Completing the square for a quartic single well

(a) A particle on the line has H = −d²/dx² + V with V = 4x⁴ − x²/4 + x/2 (ħ²/2m = 1). E₀ is its lowest energy. Bound E₀ from below by factorizing H, and from above by a trial state.
(b) As in (a), with V = 4x⁴ − x²/4 + 2x.
(c) As in (a), with V = 4x⁴ − x²/4 + 4x.

Bounds are rounded outwards (lower ones down, upper ones up). Gaps, and the percentages by which bounds miss, come from the rounded numbers as printed.

(a) For real W(x), integrating ‖ψ′ + Wψ‖² by parts gives H = A†A + U, with A = d/dx + W and U = V + W′ − W². As A†A ≥ 0, E₀ ≥ inf U, and a number lies under U if the difference can be written with no negative term.

With W = ax, U = 4x⁴ − (a² + 1/4)x² + x/2 + a, and inf U is largest near a = 1.45. For W = 3x/2,
  W′ = 3/2 and W² = 9x²/4
  U = 4x⁴ − 5x²/2 + x/2 + 3/2
  U − 4/5 = 4x⁴ − 5x²/2 + x/2 + 7/10 = 4(x² − 3/8)² + (1/2)(x + 1/2)² + 1/80 ≥ 0
so E₀ ≥ 4/5 = 0.8.

With W = bx + a, U = 4x⁴ − (b² + 1/4)x² + (1/2 − 2ab)x + b − a², and inf U is largest near a = 0.161 and b = 1.55. For W = 3x/2 + 1/8,
  W′ = 3/2 and W² = 9x²/4 + 3x/8 + 1/64
  U = 4x⁴ − 5x²/2 + x/8 + 95/64
  U − 1 = 4x⁴ − 5x²/2 + x/8 + 31/64 = 4(x² − 1/3)² + (1/6)(x + 3/8)² + 19/1152 ≥ 0
so E₀ ≥ 1.

Upper bound. The mean energy of any trial state is at least E₀. Take ψ = φ = e^(−7x²/6), so that ψ′/φ = −7x/3. Averaging over the normalized φ², x is Gaussian with mean 0 and variance 3/14, so ⟨x⟩ = 0, ⟨x²⟩ = 3/14 and ⟨x⁴⟩ = 27/196. Then
  kinetic = ⟨49x²/9⟩ = 7/6
  potential = ⟨4x⁴ − x²/4 + x/2⟩ = 27/49 − 3/56 = 195/392
and E₀ ≤ 7/6 + 195/392 = 1957/1176 < 1.665.

So 1.000 ≤ E₀ ≤ 1.665, a gap of 38% of the zero-point energy (1.76). Numerically (uncertified) E₀ ≈ 1.6121. On the same scale the lower bounds 0.800 and 1.000 miss it by 46% and 35%, and the upper by 3.0%. In the numerical state, and for the last W, ⟨A†A⟩ makes up 21% of E₀ − 1 and ⟨U − 1⟩ the other 79%.

(b) With W = ax², U = (4 − a²)x⁴ − x²/4 + (2a + 2)x, and inf U is largest near a = −1.00. For W = −x²,
  W′ = −2x and W² = x⁴
  U = 3x⁴ − x²/4
  U + 1/30 = 3x⁴ − x²/4 + 1/30 = 3(x² − 1/24)² + 9/320 ≥ 0
so E₀ ≥ −1/30 > −0.04.

With W = bx + a, U = 4x⁴ − (b² + 1/4)x² + (2 − 2ab)x + b − a², and inf U is largest near a = 0.580 and b = 1.72. For W = 7x/4 + 1/2,
  W′ = 7/4 and W² = 49x²/16 + 7x/4 + 1/4
  U = 4x⁴ − 53x²/16 + x/4 + 3/2
  U − 5/8 = 4x⁴ − 53x²/16 + x/4 + 7/8 = 4(x² − 9/20)² + (23/80)(x + 10/23)² + 49/4600 ≥ 0
so E₀ ≥ 5/8 > 0.62.

With W = kx² + bx + a, U = (4 − k²)x⁴ − 2bkx³ − (2ak + b² + 1/4)x² + (−2ab + 2k + 2)x + b − a², and inf U is largest near a = 0.419, b = 1.44 and k = −0.675. For W = −4x²/5 + 7x/5 + 2/5,
  W′ = 7/5 − 8x/5 and W² = 16x⁴/25 − 56x³/25 + 33x²/25 + 28x/25 + 4/25
  U = 84x⁴/25 + 56x³/25 − 157x²/100 − 18x/25 + 31/25
  U − 37/40 = (84/25)(x² + x/3 − 3/10)² + (8/175)(x − 21/40)² + 283x²/10500 ≥ 0
so E₀ ≥ 37/40 > 0.92.

Upper bound. Take ψ = φ = e^(−5(x + 1/4)²/4), so that ψ′/φ = −5x/2 − 5/8. Averaging over the normalized φ², x is Gaussian with mean −1/4 and variance 1/5, so ⟨x⟩ = −1/4, ⟨x²⟩ = 21/80 and ⟨x⁴⟩ = 1273/6400. Then
  kinetic = ⟨25x²/4 + 25x/8 + 25/64⟩ = 105/64 − 25/32 + 25/64 = 5/4
  potential = ⟨4x⁴ − x²/4 + 2x⟩ = 1273/1600 − 21/320 − 1/2 = 23/100
and E₀ ≤ 5/4 + 23/100 = 37/25 = 1.48.

A more flexible state does better. Take ψ = (1 + x/2)φ with φ = e^(−(x + 1/2)²), so that ψ′/φ = −x² − 5x/2 − 1/2. Averaging over the normalized φ², x is Gaussian with mean −1/2 and variance 1/4, so ⟨x⟩ = −1/2, ⟨x²⟩ = 1/2, ⟨x³⟩ = −1/2, ⟨x⁴⟩ = 5/8, ⟨x⁵⟩ = −13/16 and ⟨x⁶⟩ = 19/16. Then
  norm = ⟨x²/4 + x + 1⟩ = 1/8 − 1/2 + 1 = 5/8
  kinetic = ⟨x⁴ + 5x³ + 29x²/4 + 5x/2 + 1/4⟩ = 5/8 − 5/2 + 29/8 − 5/4 + 1/4 = 3/4
  potential = ⟨x⁶ + 4x⁵ + 63x⁴/16 + x³/4 + 7x²/4 + 2x⟩ = 19/16 − 13/4 + 315/128 − 1/8 + 7/8 − 1 = 19/128
and E₀ ≤ (3/4 + 19/128)/(5/8) = 23/16 < 1.44.

So 0.92 ≤ E₀ ≤ 1.44, a gap of 23% of the zero-point energy (2.23). Numerically (uncertified) E₀ ≈ 1.412. On the same scale the lower bounds −0.04, 0.62 and 0.92 miss it by 65%, 36% and 22%, and the upper bounds 1.48 and 1.44 by 3.0% and 1.3%. In the numerical state, and for the last W, ⟨A†A⟩ makes up 25% of E₀ − 37/40 and ⟨U − 37/40⟩ the other 75%.

(c) With W = ax², U = (4 − a²)x⁴ − x²/4 + (2a + 4)x, and inf U is largest near a = −1.93. For W = −7x²/4,
  W′ = −7x/2 and W² = 49x⁴/16
  U = 15x⁴/16 − x²/4 + x/2
  U + 11/40 = 15x⁴/16 − x²/4 + x/2 + 11/40 = (15/16)(x² − 1/3)² + (3/8)(x + 2/3)² + 1/240 ≥ 0
so E₀ ≥ −11/40 = −0.275.

With W = kx² + bx + a, U = (4 − k²)x⁴ − 2bkx³ − (2ak + b² + 1/4)x² + (−2ab + 2k + 4)x + b − a², and inf U is largest near a = 0.808, b = 1.25 and k = −1.23. For W = −6x²/5 + 6x/5 + 4/5,
  W′ = 6/5 − 12x/5 and W² = 36x⁴/25 − 72x³/25 − 12x²/25 + 48x/25 + 16/25
  U = 64x⁴/25 + 72x³/25 + 23x²/100 − 8x/25 + 14/25
  U − 1/2 = (64/25)(x² + 9x/16 − 1/8)² + (1/50)(x + 1)² + x²/25 ≥ 0
so E₀ ≥ 1/2 = 0.5.

Upper bound. Take ψ = φ = e^(−4(x + 1/3)²/3), so that ψ′/φ = −8x/3 − 8/9. Averaging over the normalized φ², x is Gaussian with mean −1/3 and variance 3/16, so ⟨x⟩ = −1/3, ⟨x²⟩ = 43/144 and ⟨x⁴⟩ = 5035/20736. Then
  kinetic = ⟨64x²/9 + 128x/27 + 64/81⟩ = 172/81 − 128/81 + 64/81 = 4/3
  potential = ⟨4x⁴ − x²/4 + 4x⟩ = 5035/5184 − 43/576 − 4/3 = −283/648
and E₀ ≤ 4/3 − 283/648 = 581/648 < 0.897.

A more flexible state does better. Take ψ = (1 + x/2)φ with φ = e^(−9(x + 2/3)²/8), so that ψ′/φ = −9x²/8 − 3x − 1. Averaging over the normalized φ², x is Gaussian with mean −2/3 and variance 2/9, so ⟨x⟩ = −2/3, ⟨x²⟩ = 2/3, ⟨x³⟩ = −20/27, ⟨x⁴⟩ = 76/81, ⟨x⁵⟩ = −104/81 and ⟨x⁶⟩ = 1384/729. Then
  norm = ⟨x²/4 + x + 1⟩ = 1/6 − 2/3 + 1 = 1/2
  kinetic = ⟨81x⁴/64 + 27x³/4 + 45x²/4 + 6x + 1⟩ = 19/16 − 5 + 15/2 − 4 + 1 = 11/16
  potential = ⟨x⁶ + 4x⁵ + 63x⁴/16 + 3x³/4 + 15x²/4 + 4x⟩ = 1384/729 − 416/81 + 133/36 − 5/9 + 5/2 − 8/3 = −773/2916
and E₀ ≤ (11/16 − 773/2916)/(1/2) = 4927/5832 < 0.845.

So 0.500 ≤ E₀ ≤ 0.845, a gap of 12% of the zero-point energy (2.80). Numerically (uncertified) E₀ ≈ 0.8073. On the same scale the lower bounds −0.275 and 0.500 miss it by 39% and 11%, and the upper bounds 0.897 and 0.845 by 3.2% and 1.3%. In the numerical state, and for the last W, ⟨A†A⟩ makes up 31% of E₀ − 1/2 and ⟨U − 1/2⟩ the other 69%.